Classical Heisenberg spins on the spinel cation lattice, with J₁ and J₂

The infinite spinel cation lattice has sites (1,1,−3), (3,−1,−1) of type A and (0,0,0), (2,2,0), (2,0,2), (0,2,2) of type B, repeated with periods (4,4,0), (4,0,4) and (0,4,4), with metric R² = x² + y² + z². Each site has a classical unit vector S in three dimensions, and H = Σ J Sᵢ·Sⱼ, counting each pair once, with couplings labelled by symmetry class.

class | R² | example | pairs per site
1 | 8 | (0,0,0) to (2,2,0), B–B | 2
2 | 11 | (−3,1,1) to (0,0,0), A–B | 4

Bound the ground-state energy per site, E₀, for (J₁, J₂) = (8, −7), (3, −1), (2, −1) and (5, −4).

Decimal bounds are rounded outwards (lower ones down, upper ones up). Gaps come from the printed bounds.

The Luttinger–Tisza method relaxes |S| = 1 on every site to ⟨|S|²⟩ = 1 on average. The energy is then a quadratic form in Fourier modes, so E₀ ≥ min λ(k), where λ is the lowest eigenvalue of Λ = ½ Σ J e^(ik·r), summed over the separations r from one sublattice to another. Here k·r = ux + vy + wz, and the sublattices are those of (1,1,−3), (3,−1,−1), (0,0,0), (0,2,2), (2,0,2) and (2,2,0). The nonzero upper entries are
Λ₁₃ = (1/2)J₂(e^(i(3u−v−w)) + e^(i(−u+3v−w)) + e^(i(−u−v+3w)))
Λ₁₄ = (1/2)J₂(e^(i(3u+v+w)) + e^(i(−u+v−3w)) + e^(i(−u−3v+w)))
Λ₁₅ = (1/2)J₂(e^(i(u+3v+w)) + e^(i(u−v−3w)) + e^(i(−3u−v+w)))
Λ₁₆ = (1/2)J₂(e^(i(u+v+3w)) + e^(i(u−3v−w)) + e^(i(−3u+v−w)))
Λ₂₃ = (1/2)J₂(e^(i(u+v−3w)) + e^(i(u−3v+w)) + e^(i(−3u+v+w)))
Λ₂₄ = (1/2)J₂(e^(i(u+3v−w)) + e^(i(u−v+3w)) + e^(i(−3u−v−w)))
Λ₂₅ = (1/2)J₂(e^(i(3u+v−w)) + e^(i(−u+v+3w)) + e^(i(−u−3v−w)))
Λ₂₆ = (1/2)J₂(e^(i(3u−v+w)) + e^(i(−u+3v+w)) + e^(i(−u−v−3w)))
Λ₃₄ = J₁ cos(2v+2w)
Λ₃₅ = J₁ cos(2u+2w)
Λ₃₆ = J₁ cos(2u+2v)
Λ₄₅ = J₁ cos(2u−2v)
Λ₄₆ = J₁ cos(2u−2w)
Λ₅₆ = J₁ cos(2v−2w)

Symmetric points of the zone, with some exact eigenvalues, are:
k₁ = (0°, 0°, 0°): −J₁ (×3), 0, and two more
k₂ = (45°, 0°, 0°): −J₁ (×2), and four more
k₃ = (45°, 22.5°, 0°): J₁ (×2), and four more
k₄ = (22.5°, 22.5°, 22.5°): −J₁ (×2), and four more

For (8, −7), in terms of each class's mean C = ⟨Sᵢ·Sⱼ⟩, the energy per site is E = 16C₁ − 28C₂ ≥ −44. A squared sum of the spins a, b, c, … of a cluster is never negative, and averaging it over the cluster's symmetry images constrains these means. Brackets give the classes of its pairs. Elaborate squares can do better than simple ones, but are listed only where they match the best bound from λ.
On the tetrahedron a (3,−1,−1), b (0,0,0), c (2,2,0), d (2,0,2) [bc, bd, cd in class 1; ab, ac, ad in 2], ⟨|b + c + d − a|²⟩ = 4 + 6C₁ − 6C₂, so L₁ = 2 + 3C₁ − 3C₂ ≥ 0.
On the sites of L₁, L₂ = ⟨|b + c + d − 2a|²⟩ = 7 + 6C₁ − 12C₂ ≥ 0. So E + 50/3 = (4/3)L₁ + 2L₂ ≥ 0.
In floating point, λ = −20.0312, −8, −12.0623, −14.8492 at the symmetric points. The least found is −20.0312, at k₁. That is weaker than the bound so far. The eigenvector at (0°, 0°, 0°) would need |S|² = (2.06, 2.06, 0.47, 0.47, 0.47, 0.47) on the sublattices.
Lyons and Kaplan fix ⟨|S|²⟩ on each type of site, so a shift of Λ’s diagonal that sums to zero costs unit spins nothing. Adding 25/3 on A and −25/6 on B lifts the least λ to −97/6, at k₁. A grid of N steps along each reciprocal period misses at most B(2π/N)²/8, where B sums bounds on Λ's second derivatives in those phases. With B = 693/32, the grid N = 8192 (refined only where needed, in interval arithmetic) has the least λ = −97/6, and so proves E₀ ≥ −16.1667, in 6 s. The eigenvector at (0°, 0°, 0°) would need |S|² in about the ratio 1 : 1 : 0.34 : 0.34 : 0.34 : 0.34 on the sublattices.
Coplanar spins at azimuth k·r + φ on the site at r (one φ for each sublattice), with k = (0°, 0°, 0°), φ = (0°, 0°, 0°, 0°, 71.8°, −71.8°), all at polar angle 90° (as whenever none is given), have C = (0.240741, 0.656167) and E ≤ −14.5208. Noncoplanar spins with k = (26.3°, 0°, −26.3°), φ = (180°, 180°, 0°, 180°, 0°, 180°) and polar angles (155.5°, 155.5°, 152.1°, 104.2°, 152.1°, 104.2°) have C = (0.096473, 0.620414) and E ≤ −15.8280. So −16.1667 ≤ E₀ ≤ −15.8280. Relative to the size of the upper bound, the gaps were 178% (bonds), 5.3% (squares) and 2.1% (Lyons–Kaplan).

For (3, −1), E = 6C₁ − 4C₂ ≥ −10.
On the regular tetrahedron a (0,0,0), b (2,2,0), c (2,0,2), d (0,2,2) [all pairs in class 1], ⟨|a + b + c + d|²⟩ = 4 + 12C₁, so L₃ = 1 + 3C₁ ≥ 0. So E + 10/3 = (4/3)L₁ + (2/3)L₃ ≥ 0.
Here λ = −3, −3, −3.3028, −3 at the symmetric points. The least found is −3.5295, at k = (28.2°, 28.2°, 0°). That is weaker than the bound so far. The eigenvector there would need |S|² = (0.40, 0.40, 2.09, 0.51, 0.51, 2.09) on the sublattices.
Adding −32/25 on A and 16/25 on B lifts the least λ to −3.3068, at k = (27.5°, 27.5°, 0°). With B = 441/64, the grid N = 8192 has the least λ = −3.30679, and so proves E₀ ≥ −3.3068, in 8 s. The eigenvector there would need |S|² = (1.00, 1.00, 1.65, 0.35, 0.35, 1.65) on the sublattices.
Coplanar spins with k = (0°, 26.5°, −63.5°), φ = (0°, 180°, −90°, 90°, −31.8°, 31.8°) have C = (−0.331465, 0.261498) and E ≤ −3.0347. So −3.3068 ≤ E₀ ≤ −3.0347. The gaps were 230% (bonds), 9.8% (squares) and 9.0% (Lyons–Kaplan).

For (2, −1), E = 4C₁ − 4C₂ ≥ −8. Better, E + 8/3 = (4/3)L₁ ≥ 0.
Here λ = −2.1962, −2, −2.4142, −2.1213 at the symmetric points. The least found is −2.7133, at k = (27.2°, 27.2°, 0°). That is weaker than the bound so far. The eigenvector there would need |S|² = (0.664, 0.664, 1.943, 0.393, 0.393, 1.943) on the sublattices.
Adding −6/11 on A and 3/11 on B lifts the least λ to −2.6640, at k = (26.4°, 26.4°, 0°). With B = 297/64, the grid N = 8192 has the least λ = −2.6640, and so proves E₀ ≥ −2.6641, in 6 s. The eigenvector there would need |S|² = (1.00, 1.00, 1.70, 0.30, 0.30, 1.70) on the sublattices.
Coplanar spins with k = (0°, 25.6°, −64.4°), φ = (0°, 180°, −90°, 90°, −151.1°, 151.1°) have C = (−0.32649, 0.26735) and E ≤ −2.3753. Noncoplanar spins with k = (0°, 63.6°, 63.6°), φ = (180°, 180°, 0°, 0°, 0°, 0°) and polar angles (135.7°, 135.7°, 90°, 90°, 94.3°, 177.1°) have C = (−0.2350930, 0.3750566) and E ≤ −2.4405. So −2.6641 ≤ E₀ ≤ −2.4405. The gaps were 228% (bonds), 9.3% (squares) and 9.2% (Lyons–Kaplan).

For (5, −4), E = 10C₁ − 16C₂ ≥ −26. Better, E + 29/3 = (4/3)L₁ + L₂ ≥ 0.
Here λ = −11.0540, −5, −7.2170, −8.4853 at the symmetric points. The least found is −11.0540, at k₁. That is weaker than the bound so far. The eigenvector at (0°, 0°, 0°) would need |S|² = (2.106, 2.106, 0.447, 0.447, 0.447, 0.447) on the sublattices.
Adding 46/13 on A and −23/13 on B lifts the least λ to −9.2678, at k = (26.1°, 26.1°, 0°). With B = 99/8, the grid N = 8192 has the least λ = −9.2678, and so proves E₀ ≥ −9.2679, in 5 s. The eigenvector there would need |S|² = (0.55, 0.55, 2.10, 0.35, 0.35, 2.10) on the sublattices.
Coplanar spins with k = (0°, 0°, 0°), φ = (0°, 0°, 0°, 0°, 78.5°, −78.5°) have C = (0.146161, 0.599684) and E ≤ −8.1333. Noncoplanar spins with k = (26.4°, 0°, −26.4°), φ = (180°, 180°, 0°, 180°, 0°, 180°) and polar angles (26.9°, 26.9°, 29.3°, 81°, 29.3°, 81°) have C = (0.02314, 0.57664) and E ≤ −8.9948. So −9.2679 ≤ E₀ ≤ −8.9948. The gaps were 189% (bonds), 7.5% (squares) and 3.0% (Lyons–Kaplan).